Casimir bounds for a Heisenberg magnet on two tetrahedra that share a corner

Site i has spin sᵢ and spin vector Sᵢ (ħ = 1). Enclose the lowest eigenvalue E₀ of
  (a) H = S₁·S₂ + S₁·S₃ + S₁·S₄ + S₂·S₃ + S₂·S₄ + S₃·S₄ + S₄·S₅ + S₄·S₆ + S₄·S₇ + S₅·S₆ + S₅·S₇ + S₆·S₇, with all spins 1/2
  (b) H = 5S₁·S₂ + 2S₁·S₃ + 5S₁·S₄ + 2S₂·S₃ + 5S₂·S₄ + 2S₃·S₄ + 5S₄·S₅ + 5S₄·S₆ + 2S₄·S₇ + 5S₅·S₆ + 2S₅·S₇ + 2S₆·S₇, with spin 3/2 on sites 1, 2, 3, 5, 6 and 7; 1 on site 4
  (c) H = 3S₁·S₂ + 3S₁·S₃ + S₁·S₄ + S₂·S₃ + S₂·S₄ + S₃·S₄ + S₄·S₅ + S₄·S₆ + S₄·S₇ + S₅·S₆ + 3S₅·S₇ + 3S₆·S₇, with all spins 3/2

(a) Giving each term its own lowest eigenvalue, E₀ ≥ −9. Larger blocks can do better, and the addition of angular momenta solves some of them.

If the spins of two groups of sites add up to p ≥ q, the scalar product of their spin vectors is at least −q(p + 1). Allowing stars (a site with some of its neighbours), write H as the sum of the left sides in
  (1/2)S₁·(S₂ + S₃ + S₄) ≥ −(1/2)·(1/2)·(5/2) = −5/8
  (1/2)S₂·(S₁ + S₃ + S₄) ≥ −5/8
  (1/2)S₃·(S₁ + S₂ + S₄) ≥ −5/8
  (1/2)S₄·(S₁ + S₂ + S₃ + S₅ + S₆ + S₇) ≥ −(1/2)·(1/2)·4 = −1
  (1/2)S₅·(S₄ + S₆ + S₇) ≥ −5/8
  (1/2)S₆·(S₄ + S₅ + S₇) ≥ −5/8
  (1/2)S₇·(S₄ + S₅ + S₆) ≥ −5/8
The shared terms add up: 1/2 + 1/2 = 1 for S₁·S₂, S₁·S₃, S₁·S₄, S₂·S₃, S₂·S₄, S₃·S₄, S₄·S₅, S₄·S₆, S₄·S₇, S₅·S₆, S₅·S₇, S₆·S₇. So E₀ ≥ −19/4 = −4.75.

Over all pairs of a group with total spin S, Σ Sᵢ·Sⱼ = [S(S+1) − Σ sᵢ(sᵢ+1)]/2. Allowing fully connected groups, write H as the sum of the left sides in
  S₁·S₂ + S₁·S₃ + S₁·S₄ + S₂·S₃ + S₂·S₄ + S₃·S₄ ≥ (0 − 4·(3/4))/2 = −3/2
  S₄·S₅ + S₄·S₆ + S₄·S₇ + S₅·S₆ + S₅·S₇ + S₆·S₇ ≥ −3/2
So E₀ ≥ −3. Allowing bipartite blocks (two groups with every bond between them) gains nothing.

For an upper bound, take the state with
  S₃ + S₅ (spin 1) and S₄ coupled to spin 1/2 up, with scalar product −1 and ⟨S₃ᶻ⟩ = ⟨S₅ᶻ⟩ = 1/3, ⟨S₄ᶻ⟩ = −1/6
  the singlets S₁·S₂ = S₆·S₇ = −3/4
In a group of sites at its largest spin p, Sᵢ acts as sᵢ/p times the group's spin, and an inner bond gives sᵢsⱼ. The moments follow from a rule: if spins p and q are coupled to total spin S with Sᶻ = S, the first has the mean z component [S(S+1) + p(p+1) − q(q+1)]/(2S + 2). A bond between separate factors of the state gives ⟨Sᵢᶻ⟩⟨Sⱼᶻ⟩. This gives ⟨H⟩ = −3/4 − 1/2 − 1/2 − 3/4 = −5/2 = −2.5.

Hence −3 ≤ E₀ ≤ −2.5, a gap of 20% of the trial energy's depth below the spectrum's mean (at 0). Numerically (uncertified) E₀ ≈ −2.5000, so the lower bound has all of the slack.

(b) Term by term, E₀ ≥ −255/2.

Allowing stars, write H as the sum of the left sides in
  (1/2)S₁·(S₂ + S₄) ≥ −(1/2)·(3/2)·(7/2) = −21/8
  2S₁·(S₂ + S₃ + S₄) ≥ −2·(3/2)·5 = −15
  (1/2)S₂·(S₁ + S₄) ≥ −21/8
  2S₂·(S₁ + S₃ + S₄) ≥ −15
  (1/2)S₄·(S₁ + S₂ + S₅ + S₆) ≥ −(1/2)·1·7 = −7/2
  2S₄·(S₁ + S₂ + S₃ + S₅ + S₆ + S₇) ≥ −2·1·10 = −20
  (1/2)S₅·(S₄ + S₆) ≥ −21/8
  2S₅·(S₄ + S₆ + S₇) ≥ −15
  (1/2)S₆·(S₄ + S₅) ≥ −21/8
  2S₆·(S₄ + S₅ + S₇) ≥ −15
Here 1/2 + 2 + 1/2 + 2 = 5 for S₁·S₂, S₁·S₄, S₂·S₄, S₄·S₅, S₄·S₆, S₅·S₆. So E₀ ≥ −94.

Allowing fully connected groups, write H as the sum of the left sides in
  2[S₁·S₂ + S₁·S₃ + S₁·S₄ + S₂·S₃ + S₂·S₄ + S₃·S₄] ≥ 2(3/4 − 3·(15/4) − 2)/2 = −25/2
  3[S₁·S₂ + S₁·S₄ + S₂·S₄] ≥ 3(0 − 2·(15/4) − 2)/2 = −57/4
  3[S₄·S₅ + S₄·S₆ + S₅·S₆] ≥ 3(0 − 2 − 2·(15/4))/2 = −57/4
  2[S₄·S₅ + S₄·S₆ + S₄·S₇ + S₅·S₆ + S₅·S₇ + S₆·S₇] ≥ 2(3/4 − 2 − 3·(15/4))/2 = −25/2
Here 2 + 3 = 5 for S₁·S₂, S₁·S₄, S₂·S₄; 3 + 2 = 5 for S₄·S₅, S₄·S₆, S₅·S₆. So E₀ ≥ −107/2 = −53.5. Allowing bipartite blocks gains nothing.

For an upper bound, take the state with
  S₃ + S₇ (spin 3) and S₄ coupled to spin 2 up, with scalar product −4 and ⟨S₃ᶻ⟩ = ⟨S₇ᶻ⟩ = 4/3, ⟨S₄ᶻ⟩ = −2/3
  the singlets S₁·S₂ = S₅·S₆ = −15/4
This gives ⟨H⟩ = 5·(−15/4) + 2·(−2) + 2·(−2) + 5·(−15/4) = −91/2 = −45.5.

Hence −53.5 ≤ E₀ ≤ −45.5, a gap of 18% of the trial energy's depth below the spectrum's mean (at 0). Numerically E₀ ≈ −45.8667, so the lower bound has 95% of the slack.

(c) Term by term, E₀ ≥ −75.

Allowing stars, write H as the sum of the left sides in
  2S₁·(S₂ + S₃) ≥ −2·(3/2)·4 = −12
  (1/2)S₁·(S₂ + S₃ + S₄) ≥ −(1/2)·(3/2)·(11/2) = −33/8
  (1/2)S₂·(S₁ + S₃ + S₄) ≥ −33/8
  (1/2)S₃·(S₁ + S₂ + S₄) ≥ −33/8
  (1/2)S₄·(S₁ + S₂ + S₃ + S₅ + S₆ + S₇) ≥ −(1/2)·(3/2)·10 = −15/2
  (1/2)S₅·(S₄ + S₆ + S₇) ≥ −33/8
  (1/2)S₆·(S₄ + S₅ + S₇) ≥ −33/8
  2S₇·(S₅ + S₆) ≥ −12
  (1/2)S₇·(S₄ + S₅ + S₆) ≥ −33/8
Here 2 + 1/2 + 1/2 = 3 for S₁·S₂, S₁·S₃; 1/2 + 1/2 = 1 for S₁·S₄, S₂·S₃, S₂·S₄, S₃·S₄, S₄·S₅, S₄·S₆, S₄·S₇, S₅·S₆; 1/2 + 2 + 1/2 = 3 for S₅·S₇, S₆·S₇. So E₀ ≥ −225/4 = −56.25.

Allowing fully connected groups, write H as the sum of the left sides in
  2S₁·(S₂ + S₃) ≥ −12
  2S₇·(S₅ + S₆) ≥ −12
  S₁·S₂ + S₁·S₃ + S₁·S₄ + S₂·S₃ + S₂·S₄ + S₃·S₄ ≥ (0 − 4·(15/4))/2 = −15/2
  S₄·S₅ + S₄·S₆ + S₄·S₇ + S₅·S₆ + S₅·S₇ + S₆·S₇ ≥ −15/2
Here 2 + 1 = 3 for S₁·S₂, S₁·S₃, S₅·S₇, S₆·S₇. So E₀ ≥ −39. Allowing bipartite blocks gains nothing.

For an upper bound, take the state with
  S₂ + S₃ (spin 3) and S₁ coupled to spin 3/2 up, with scalar product −6 and ⟨S₁ᶻ⟩ = −9/10, ⟨S₂ᶻ⟩ = ⟨S₃ᶻ⟩ = 6/5
  S₅ + S₆ (spin 3) and S₇ coupled to spin 3/2 up, with scalar product −6 and ⟨S₅ᶻ⟩ = ⟨S₆ᶻ⟩ = 6/5, ⟨S₇ᶻ⟩ = −9/10
  S₄ᶻ = −3/2
This gives ⟨H⟩ = 3·(−3) + 3·(−3) + (−9/10)·(−3/2) + 9/4 + (6/5)·(−3/2) + (6/5)·(−3/2) + (−3/2)·(6/5) + (−3/2)·(6/5) + (−3/2)·(−9/10) + 9/4 + 3·(−3) + 3·(−3) = −36.

Hence −39 ≤ E₀ ≤ −36, a gap of 8.3% of the trial energy's depth below the spectrum's mean (at 0). Numerically E₀ ≈ −37.5000, so the lower bound has 50% of the slack.